Beyond T2 with three-electron density matrices: boron trifluoride (BF₃) with B–F1 at 1.9 Å, (8e, 8o)

The model geometry is planar D3h, with these bond lengths in Å: each B–F 1.31. From there B–F1 is set to 1.9 Å, the pieces moving rigidly. H is the Coulomb Hamiltonian of 8 electrons in the 8 natural orbitals of a ¹A₁ CASSCF/cc-pVDZ solution, with 12 inner orbitals (6 a₁, 2 b₁, 4 b₂) kept full. This finite model is defined by its integrals in double precision, and its lower bounds say nothing about the continuum.

Orbitals (C2v labels; main atomic weights):
1 (a₂): nonbonding π; F2/F3 2p 100%
2 (a₁): σ(B–F2, B–F3); F2/F3 2p 74%, B 2s 17%
3 (b₂): σ(B–F2, B–F3); F2/F3 2p 75%, B 2p 18%
4 (a₁): σ(B–F1); F1 2p 74%, B 2p 14%
5 (a₁): σ*(B–F1); B 2s 36%, B 2p 26%, F1 2p 23%
6 (a₁): σ*(B–F2, B–F3); B 2p 26%, B 2s 24%, non-valence 30%
7 (b₂): σ*(B–F2, B–F3); B 2p 46%, F2/F3 2p 12%, non-valence 33%
8 (b₁): π*(B–F2, B–F3); B 2p 59%, F2/F3 2p 10%, non-valence 30%

The determinant Φ with occupations |22220000⟩ lies at −323.0687 hartree. E is H's lowest singlet eigenvalue, in millihartree (mEh) from there, and −E will be called the correlation energy. How much of the gap that the two-electron conditions leave do the four three-electron conditions close, and which of them matter?

Energy bounds are rounded outwards (lower ones down, upper ones up). The gaps and percentages that follow come from the printed numbers, except the last sentence's shares, which are rounded to add up to 100%.

⟨H⟩ is linear in the one- and two-electron density matrices (the moments), so its minimum under conditions that every state obeys is a lower bound, here certified in interval arithmetic. The minimizing moments are called the optimum. With annihilators a, occupations n = a†a and their total N, ⟨B†B⟩ ≥ 0 for any linear combination B of monomials aa (D), a†a† (Q) or a†a (G). For aaa (T1) or a†aa (T2), the three-electron terms cancel in ⟨B†B + BB†⟩ ≥ 0. The moments are spin-invariant, and obey the sum rules ⟨X(N − 8)⟩ = ⟨XS_z⟩ = 0 for X = 1 or a†a.

Full CI (480 ¹A₁ functions) gives a state Ψ with the leading weights |22220000⟩ 0.944, |22202000⟩ 0.035, |21120110⟩ 0.0044, |12120101⟩ 0.0031, |02220002⟩ 0.0022, |11220011⟩ 0.0020. Ψ proves E ≤ −99.4146 and is numerically exact, so a lower bound's gap to that is its own slack. With two-electron moments alone:
conditions | E ≥ | gap | gap over −E | seconds
DQG | −103.46 | 4.0454 | 4.1% | 0.2
DQG+T1 | −100.435 | 1.0204 | 1.0% | 0.4
DQG+T1+T2 | −99.5141 | 0.0995 | 0.10% | 2.0

T1 and T2 each ask only that a sum of two squares be positive. With three-electron moments as further unknowns, each square can be held positive alone: ⟨B†B⟩ ≥ 0 for B of type aaa (D3) and a†a†a† (Q3), which add up to T1, and a†aa (E3) and a†a†a (F3), which add up to T2. The sum rules, now also with X = a†a†aa, tie the 56 electron triples to the 28 pairs. The unknowns grow from 337 to 4,431, and the new conditions are matrices of these sizes, by spatial symmetry.
operators | a₁ | a₂ | b₁ | b₂
D3, Q3, spin 1/2 | 48 | 37 | 37 | 46
D3, Q3, spin 3/2 | 10 | 15 | 15 | 16
E3, F3, spin 1/2 | 148 | 112 | 112 | 140
E3, F3, spin 3/2 | 58 | 52 | 52 | 62

Each line below adds some of them to DQG+T1+T2. An eigenvalue is the least value of a condition's mean square over B with coefficients of norm 1, and the last column has those below −10⁻⁵ of the conditions left out, at the optimum found. That optimum is uncertified. Its three-electron moments do not enter ⟨H⟩ and need not be unique, so one violated inequality can sometimes be mended at no cost, even where the whole condition cannot.
added | E ≥ | gap over −E | share of the DQG+T1+T2 gap closed | seconds | eigenvalues
D3 and Q3 | −99.5141 | 0.10% | 0% | 62 | E3 −0.00076, F3 −0.00070
E3 | −99.4395 | 0.025% | 75% | 62 | Q3 −0.00053, F3 −0.00083
F3 | −99.4414 | 0.027% | 73% | 60 | D3 −0.00035, E3 −0.00055
E3 and F3 | −99.4212 | 0.0066% | 93% | 71 | –
all four | −99.4211 | 0.0065% | 93% | 78 | –

With D3 and Q3, the optimum violates E3, for example on orbitals 1 [nonbonding π], 2, 3 [σ(B–F2, B–F3)], 6, 7 [σ*(B–F2, B–F3)] and 8 [π*(B–F2, B–F3)]. Take B₁ = a†₁↑a₃↑a₂↑, B₂ = a†₈↑a₇↑a₃↑ and B₃ = a†₂↓a₈↓a₆↑.
rounded mean of | Ψ | optimum
B₁†B₁ = (1−n₁↑)n₂↑n₃↑ = n₂↑n₃↑ − n₁↑n₂↑n₃↑ | 0.004230 | 0.004313
B₂†B₂ = n₃↑n₇↑(1−n₈↑) | 0.002812 | 0.002845
B₃†B₃ = (1−n₂↓)n₆↑n₈↓ | 0.000023 | 0.000016
B₁†B₂ = −n₃↑a†₂↑a†₈↑a₇↑a₁↑ | 0.003103 | 0.003145
B₁†B₃ = a†₂↑a†₃↑a₁↑a†₂↓a₈↓a₆↑ = a†₂↑a†₂↓a†₃↑a₈↓a₆↑a₁↑ | −0.000009 | 0.000062
B₂†B₃ = a†₃↑a†₇↑a₈↑a†₂↓a₈↓a₆↑ = a†₂↓a†₃↑a†₇↑a₈↓a₈↑a₆↑ | −0.000003 | −0.000184
For B = B₁ − B₂ − 3B₃, the last column gives ⟨B†B⟩ = 0.004313 + 0.002845 + 9×0.000016 − 2×0.003145 − 6×0.000062 − 6×0.000184 = −0.000464, against 0.001079 in Ψ. T2 lets this pass, because the optimum's ⟨BB†⟩ is about 8.9, which makes up for it. Imposing this 3×3 block alone gains next to nothing.

With E3, the optimum violates F3, for example on orbitals 1 [nonbonding π], 2, 3 [σ(B–F2, B–F3)] and 4 [σ(B–F1)]. Take B₁ = a†₁↑a†₄↑a₃↓ and B₂ = a†₂↑a†₃↑a₁↓.
rounded mean of | Ψ | optimum
B₁†B₁ = (1−n₁↑)n₃↓(1−n₄↑) = n₃↓ − n₁↑n₃↓ − n₃↓n₄↑ + n₁↑n₃↓n₄↑ | 0.00019 | 0.00019
B₂†B₂ = n₁↓(1−n₂↑)(1−n₃↑) | 0.00007 | 0.00006
B₁†B₂ = a†₃↓a₄↑a₁↑a†₂↑a†₃↑a₁↓ = −a†₂↑a†₃↑a†₃↓a₄↑a₁↓a₁↑ | 0.00000 | −0.00032
In the last column the cross term's size exceeds the Cauchy–Schwarz limit √(0.00019×0.00006) = 0.00011. For B = B₁ + B₂, ⟨B†B⟩ = 0.00019 + 0.00006 − 2×0.00032 = −0.00039, against 0.00026 in Ψ. T2 lets this pass, because the optimum's ⟨BB†⟩ is about 0.011, which makes up for it. Imposing this 2×2 block alone gains next to nothing.

With F3, the optimum violates E3, for example on orbitals 1 [nonbonding π], 2 [σ(B–F2, B–F3)], 5 [σ*(B–F1)], 7 [σ*(B–F2, B–F3)] and 8 [π*(B–F2, B–F3)]. Take B₁ = a†₅↓a₂↑a₁↑, B₂ = a†₅↓a₈↑a₇↑ and B₃ = a†₈↓a₇↑a₅↑.
rounded mean of | Ψ | optimum
B₁†B₁ = n₁↑n₂↑(1−n₅↓) = n₁↑n₂↑ − n₁↑n₂↑n₅↓ | 0.95204 | 0.95200
B₂†B₂ = (1−n₅↓)n₇↑n₈↑ | 0.00041 | 0.00039
B₃†B₃ = n₅↑n₇↑(1−n₈↓) | 0.00024 | 0.00023
B₁†B₂ = (1−n₅↓)a†₁↑a†₂↑a₈↑a₇↑ | 0.01814 | 0.01816
B₁†B₃ = a†₁↑a†₂↑a₅↓a†₈↓a₇↑a₅↑ = a†₁↑a†₂↑a†₈↓a₇↑a₅↓a₅↑ | 0.00000 | 0.00000
B₂†B₃ = n₇↑a†₈↑a†₈↓a₅↓a₅↑ | 0.00000 | −0.00023
For B = B₁ − 37B₂ − 25B₃, the last column gives ⟨B†B⟩ = 0.95200 + 1369×0.00039 + 625×0.00023 − 74×0.01816 − 50×0.00000 − 1850×0.00023 = −0.13968, against 0.32097 in Ψ. T2 lets this pass, because the optimum's ⟨BB†⟩ is about 53, which makes up for it. Imposing this 3×3 block alone gains next to nothing.

The optima can be compared with Ψ. In this selection, n with no arrow counts both spins, and S is an orbital's spin.
rounded mean of | Ψ | all four | DQG+T1+T2 | DQG
n₁ | 1.989 | 1.989 | 1.989 | 1.987
n₂ | 1.987 | 1.987 | 1.986 | 1.985
n₃ | 1.983 | 1.983 | 1.983 | 1.982
n₄ | 1.927 | 1.927 | 1.927 | 1.926
n₅ | 0.075 | 0.075 | 0.075 | 0.076
n₆ | 0.015 | 0.015 | 0.015 | 0.017
n₇ | 0.013 | 0.013 | 0.013 | 0.014
n₈ | 0.011 | 0.011 | 0.011 | 0.012
a†₅↑a†₅↓a₄↓a₄↑ | −0.184 | −0.184 | −0.184 | −0.186
a†₈↑a†₈↓a₁↓a₁↑ | −0.048 | −0.048 | −0.048 | −0.049
a†₇↑a†₇↓a₃↓a₃↑ | −0.039 | −0.039 | −0.039 | −0.049
S₁·S₈ | −0.004 | −0.004 | −0.004 | −0.005
S₂·S₃ | −0.004 | −0.004 | −0.004 | −0.003

So −99.4211 ≤ E ≤ −99.4146. The three-electron conditions divide the gap by about 0.0995/0.0065 = 15, for 39 times the run time. What is left is the sum of the certificate's squares in Ψ. In the one found, before rounding, F3 holds 50%, E3 holds 47% and the others 3%.